Is the CCSD density matrix that of any state? TeH⁻ at 2.9 Å, (6e, 6o)

The bond is stretched from 1.68 to 2.9 Å. H is the Coulomb Hamiltonian of 6 electrons in the 6 natural orbitals of a ¹A₁ CASSCF/def2-SVP (core potential on Te) solution, with 10 inner orbitals (5 a₁, 1 a₂, 2 b₁, 2 b₂) kept full. This finite model is defined by its integrals in double precision, and its lower bounds say nothing about the continuum.

Orbitals (C2v labels; main atomic weights; outer means beyond the valence shells):
1 (b₁), 2 (b₂): Te 5pπ
3 (a₁): σ; H 1s 56%, Te 5p 42%
4 (a₁): σ*; Te 5p 56%, H 1s 42%
5 (a₁), 6 (a₂): outer Te dδ

The determinant Φ with occupations |222000⟩ lies at −267.4774 hartree. E is H's lowest singlet eigenvalue, in millihartree (mEh) from there, and −E will be called the correlation energy. Which positivity conditions do the CCSD moments break, and does that take the CCSD energy below E?

Energy bounds are rounded outwards (lower ones down, upper ones up), and the Hartree–Fock, MP2, CCSD and CCSD(T) energies towards E. The bounds' gaps, and the percentages that follow, come from the printed numbers.

⟨H⟩ is linear in the one- and two-electron density matrices (the moments), so its minimum under conditions that every state obeys is a lower bound, here certified in interval arithmetic. The minimizing moments are called the optimum. With annihilators a, occupations n = a†a and their total N, ⟨B†B⟩ ≥ 0 for any linear combination B of monomials aa (D), a†a† (Q) or a†a (G). For aaa (T1) or a†aa (T2), the three-electron terms cancel in ⟨B†B + BB†⟩ ≥ 0. The moments are spin-invariant, and obey the sum rules ⟨X(N − 6)⟩ = ⟨XS_z⟩ = 0 for X = 1 or a†a.

Full CI (55 ¹A₁ functions) gives a state Ψ with the leading weights |222000⟩ 0.825, |220200⟩ 0.160, |112011⟩ 0.0049, |202020⟩ 0.0016, |022020⟩ 0.0016, |202002⟩ 0.0016. Ψ proves E ≤ −83.983 and is numerically exact, so a lower bound's gap to that is its own slack. MP2, CCSD (iterated from the CISD amplitudes) and CCSD(T) are floating-point values for the same H, on the restricted Hartree–Fock solution that Φ relaxes to. Its HOMO–LUMO gap is 0.30 hartree. In mEh from Φ, it lies at −2.254, MP2 at −49.249, CCSD at −83.971 and CCSD(T) at −83.967.

The CCSD moments are symmetrized matrix elements between its left (Λ) and right states. They obey the sum rules and give its energy, but since the two states differ, squares need not be positive. Like the optima, they are uncertified. In this selection, n with no arrow counts both spins.
rounded mean of | Ψ | CCSD | DQG+T1+T2 | DQG
n₁, n₂ | 1.985 | 1.985 | 1.985 | 1.979
n₃ | 1.675 | 1.675 | 1.675 | 1.674
n₄ | 0.327 | 0.327 | 0.327 | 0.340
n₅, n₆ | 0.014 | 0.014 | 0.014 | 0.014
a†₄↑a†₄↓a₃↓a₃↑ | −0.369 | −0.369 | −0.369 | −0.364
a†₅↑a†₅↓a₁↓a₁↑ | −0.044 | −0.044 | −0.044 | −0.047
a†₄↑a†₄↓a₁↓a₁↑ | −0.019 | −0.019 | −0.019 | −0.029

An eigenvalue is the least value of a condition's mean square over B with coefficients of norm 1. For the CCSD moments:
condition | eigenvalue | its operator B
D | −0.00026 | 0.61 a₅↓a₅↑ + 0.61 a₆↓a₆↑ − 0.46 a₄↓a₄↑ − 0.20 a₃↓a₃↑ + …
Q | −0.00009 | 0.69 a†₃↑a†₃↓ − 0.46 a†₁↑a†₁↓ − 0.46 a†₂↑a†₂↓ + 0.28 a†₄↑a†₄↓ + …
G | −0.00004 | 0.61 a†₁↑a₄↑ + 0.61 a†₁↓a₄↓ + 0.25 a†₁↑a₅↑ + 0.25 a†₁↓a₅↓ + 0.25 a†₂↑a₆↑ + …
T1 | above −10⁻⁵ | –
T2 | −0.00070 | 0.51 a†₃↓a₄↓a₄↑ − 0.50 n₄↑a₃↑ − 0.50 n₄↓a₃↑ + 0.38 n₃↓a₃↑ − 0.14 n₅↑a₃↑ + …

CCSD violates D, for example on orbitals 4 [σ*] and 5 [outer Te dδ]. For B = a₅↑a₄↑, B†B = n₄↑n₅↑ has the mean 0.001125 in Ψ, but −0.000009 in CCSD.

CCSD violates T2, for example on orbitals 3 [σ], 4 [σ*] and 5 [outer Te dδ]. Take B₁ = a†₅↓a₄↑a₃↑ and B₂ = a†₃↓a₅↑a₃↑ (braces are anticommutators).
rounded mean of | Ψ | CCSD
{B₁†, B₁} = n₃↑n₄↑(1−n₅↓) + (1−n₃↑)(1−n₄↑)n₅↓ = n₅↓ + n₃↑n₄↑ − n₃↑n₅↓ − n₄↑n₅↓ | 0.000934 | 0.000900
{B₂†, B₂} = n₃↑(1−n₃↓)n₅↑ + (1−n₃↑)n₃↓(1−n₅↑) | 0.000003 | 0.000000
{B₁†, B₂} = [n₃↑ + (1−n₃↑)]a†₃↓a†₄↑a₅↓a₅↑ = a†₃↓a†₄↑a₅↓a₅↑ | −0.000003 | −0.000054
In the last column B₂ has a mean square of about zero, which by Cauchy–Schwarz leaves no room for such a cross term. For B = B₁ + 11B₂, ⟨B†B + BB†⟩ = 0.000900 + 121×0.000000 − 22×0.000054 = −0.000288, against 0.001231 in Ψ.

The lower bounds L are:
conditions | L | gap over −E | seconds
DQ | −156.273 | 86% | 0.05
DQG | −85.171 | 1.4% | 0.07
DQG+T1 | −84.375 | 0.47% | 0.1
DQG+T1+T2 | −84.011 | 0.033% | 0.4
Each comes with an identity ⟨H⟩ − L = a sum of squares, which holds for any moments that obey the sum rules. Split by condition, the certificates found give, in mEh:
certificate | moments | D | Q | G | T1 | T2 | rounding | ⟨H⟩ − L
DQ | Ψ | 51.595 | 20.695 | – | – | – | 0.000 | 72.290
DQ | CCSD | 51.600 | 20.701 | – | – | – | 0.001 | 72.302
DQG | Ψ | 0.707 | 0.209 | 0.270 | – | – | 0.002 | 1.188
DQG | CCSD | 0.701 | 0.197 | 0.301 | – | – | 0.001 | 1.200
DQG+T1 | Ψ | 0.030 | 0.003 | 0.112 | 0.247 | – | 0.000 | 0.392
DQG+T1 | CCSD | 0.013 | 0.008 | 0.129 | 0.254 | – | 0.000 | 0.404
DQG+T1+T2 | Ψ | 0.000 | 0.001 | 0.008 | 0.000 | 0.018 | 0.001 | 0.028
DQG+T1+T2 | CCSD | 0.001 | 0.006 | 0.027 | 0.000 | 0.006 | 0.000 | 0.040

CCSD is at least 0.012 mEh above E (about 0.014% of −E), although no state has its moments. CCSD(T) is at least 0.016 mEh above E (about 0.019% of −E). MP2 is at least 34.734 mEh above E (about 41% of −E).